Moment hierarchy for the spin-1/2 Heisenberg model on the J₁–J₂–J₃ square lattice, J = (1, 1, −0.4)

Spins 1/2 sit on the infinite J₁–J₂–J₃ square lattice. Its 2D cell has one site (A), and A(1,0) is A shifted by (1,0) cells. Each cell's six bonds form three symmetry classes:
class 1, J₁ = 1: A–A(1,0), A–A(0,1) (first neighbours, making a connected net)
class 2, J₂ = 1: A–A(1,1), A–A(1,−1) (second neighbours, making separate nets)
class 3, J₃ = −0.4: A–A(2,0), A–A(0,2) (third neighbours, making separate nets)
H = Σ J Sᵢ·Sⱼ counts each bond once, with ħ = 1. Bound the ground-state energy per site, e.

Bounds and proved ranges are rounded outwards (lower ends down, upper ends up), and a tiny safety margin can shift even round values. Gaps and percentages come from the printed numbers.

Let c₁, c₂, c₃ be the means of ⟨S·S⟩ over each class. Then e = 2c₁ + 2c₂ − 0.8 c₃. Adding angular momenta shows −c₃ ≥ −1/4 on a bond and 4c₁ + 4c₂ + 2c₃ ≥ −3/2 on a 5-site simplex (A, A(1,0), A(−1,0), A(0,1), A(0,−1)). Multiplying by 1.8 and 0.5 and summing gives e ≥ −1.2000.

Any state bounds e from above. These repeat a unit along the given cell vectors, perhaps with commuting or disjoint gates on top, so that interval arithmetic can evaluate them on the infinite lattice.
optimized unit | repeated by | e ≤
two unentangled spins | (1,0) (0,2) | −0.7 + 10⁻⁶
two spins with 12 commuting gates exp(−iθSᶻSᶻ), one a bond, in local axes | (1,0) (0,2) | −0.8322
one 16-site cluster | (3,2) (2,−4) | −0.7905
one 16-site cluster joined by three 4-site gates | (3,2) (2,−4) | −0.8227

The matrix ⟨P†Q⟩ over any list of operators is positive semidefinite in every state. A ground state averaged over symmetries keeps its energy, so entries can be equated under translations and 8 point operations, and many vanish or coincide by spin symmetries and time reversal. Optimizing over the remaining entries, or moments, is a semidefinite program, whose dual certificate is verified in interval arithmetic. The list is centred on A, with 1 included, and reach is the sum of an operator's sites' distances from the centre, in bonds. For example, with A, A(1,0), A(1,1) as sites 0 to 2, the matrix's real part, summed over components, includes
P \ Q | S₀ | S₁ | S₂ | iS₀×S₁ | iS₀×S₂
S₀ | 3/4 | c₁ | c₂ | −c₁ | −c₂
S₁ | c₁ | 3/4 | c₁ | c₁ | 0
S₂ | c₂ | c₁ | 3/4 | 0 | c₂
iS₀×S₁ | −c₁ | c₁ | 0 | 3/8 − (1/2)c₁ | (1/2)c₁
iS₀×S₂ | −c₂ | 0 | c₂ | (1/2)c₁ | 3/8 − (1/2)c₂

rung | operators added (how many) | moments | e ≥ | relative gap to −0.8322 | uncertified c₁, c₂, c₃ | seconds
1 | Sᵢ to reach 1 (13) | 8 | −2.1001 | 152% | 0.00, −0.75, 0.75 | <0.1
2 | Sᵢ to reach 3 (85) | 48 | −2.1001 | 152% | 0.00, −0.75, 0.75 | <0.1
3 | Sᵢ·Sⱼ on bonds to reach 2 (42) | 102 | −1.0045 | 21% | −0.07, −0.35, 0.22 | 0.1
4 | Sᵢ×Sⱼ on bonds to reach 3 (114) | 429 | −0.9079 | 9.1% | −0.03, −0.34, 0.22 | 0.9
5 | rank-2 SᵢSⱼ on bonds to reach 2 (42) | 429 | −0.9079 | 9.1% | −0.03, −0.34, 0.22 | 0.9
6 | products of spins two steps apart to reach 2 (192) | 1188 | −0.8934 | 7.4% | −0.03, −0.33, 0.22 | 4
7 | Sᵢ to reach 5 (221); Sᵢ·Sⱼ on bonds to reach 6 (410); Sᵢ×Sⱼ on bonds to reach 4 (178); rank-2 SᵢSⱼ on bonds to reach 6 (410) | 5222 | −0.8872 | 6.6% | −0.03, −0.33, 0.21 | 150
Rank 2 is the symmetric traceless part of the tensor product, and pairs two steps apart get all three products. The levels of a bond require −c₃ ≥ −0.25, but rungs 1 and 2 have −0.75 and −0.75. Rung 3 has −0.22.

Starting from rung 6's −0.8934, each group of operators is either dropped or extended by one shell, and the extensions' gains were used to choose rung 7:
operators | e ≥ if dropped | next reach (how many) | moments | e ≥ if extended
Sᵢ | −0.9095 | 4 (145) | 1220 | −0.8895
Sᵢ·Sⱼ on bonds | −0.8934 | 3 (114) | 1456 | −0.8934
Sᵢ×Sⱼ on bonds | −0.9080 | 4 (178) | 1736 | −0.8926
rank-2 SᵢSⱼ on bonds | −0.8934 | 3 (114) | 1456 | −0.8934
products of spins two steps apart | −0.9079 | 3 (576) | 2653 | −0.8929
Dropping Sᵢ costs most, 0.0161 or 26% of that rung's gap. Of the extensions that were run, that of Sᵢ gains most, 0.0039 or 6.4% of that rung's gap. Adding Sᵢ·Sⱼ on bonds gained 1.0956 at first, but none of that is lost by dropping them now.

Rung 7 raises the −1.2000 worked out above to −0.8872, with a separate certificate that isn't printed. So −0.8872 ≤ e ≤ −0.8322, which is 0.1322 to 0.1872 below the unentangled state's −0.7. Diagonalizing 18 sites with periods (4,−2) (1,4) gives an uncertified −0.9221, which the lower bound rules out for the infinite lattice. Minimizing and maximizing a mean under rung 6 and e ≤ −0.8322 bounds it too.
symmetry-averaged mean | rung 7, uncertified | best trial state | proved range
c₁ | −0.029 | −0.019 | −0.102 to 0.014
c₂ | −0.329 | −0.307 | −0.349 to −0.236
c₃ | 0.214 | 0.226 | 0.142 to 0.248
S·S on A–A(2,1) (2 steps) | 0.015 | not run | −0.032 to 0.068
S·S on A–A(2,2) (2 steps) | 0.193 | not run | 0.058 to 0.246
S·S on A–A(3,2) (3 steps) | −0.004 | not run | −0.103 to 0.077
S·S on A–A(4,1) (3 steps) | 0.008 | not run | not run
S·S on A–A(4,3) (4 steps) | 0.002 | not run | not run

At other values of J₂, rung 6 and a state with commuting gates, its repeating unit and angles chosen afresh for each row, give these bounds, beside the rung's uncertified means:
J₂ | e ≥ | e ≤ | relative gap | c₁ | c₂ | c₃ | S·S on A–A(2,1)
0.25 | −0.7372 | −0.6945 | 6.1% | −0.34 | 0.21 | 0.20 | −0.19
0.5 | −0.6394 | −0.5519 | 16% | −0.33 | 0.17 | 0.18 | −0.14
0.75 | −0.7315 | −0.6822 | 7.2% | −0.05 | −0.31 | 0.22 | 0.02
1.25 | −1.0609 | −0.9873 | 7.5% | −0.02 | −0.34 | 0.22 | 0.01
1.5 | −1.2308 | −1.1442 | 7.6% | −0.02 | −0.34 | 0.21 | 0.01
2 | −1.5740 | −1.4606 | 7.8% | −0.01 | −0.34 | 0.21 | 0.01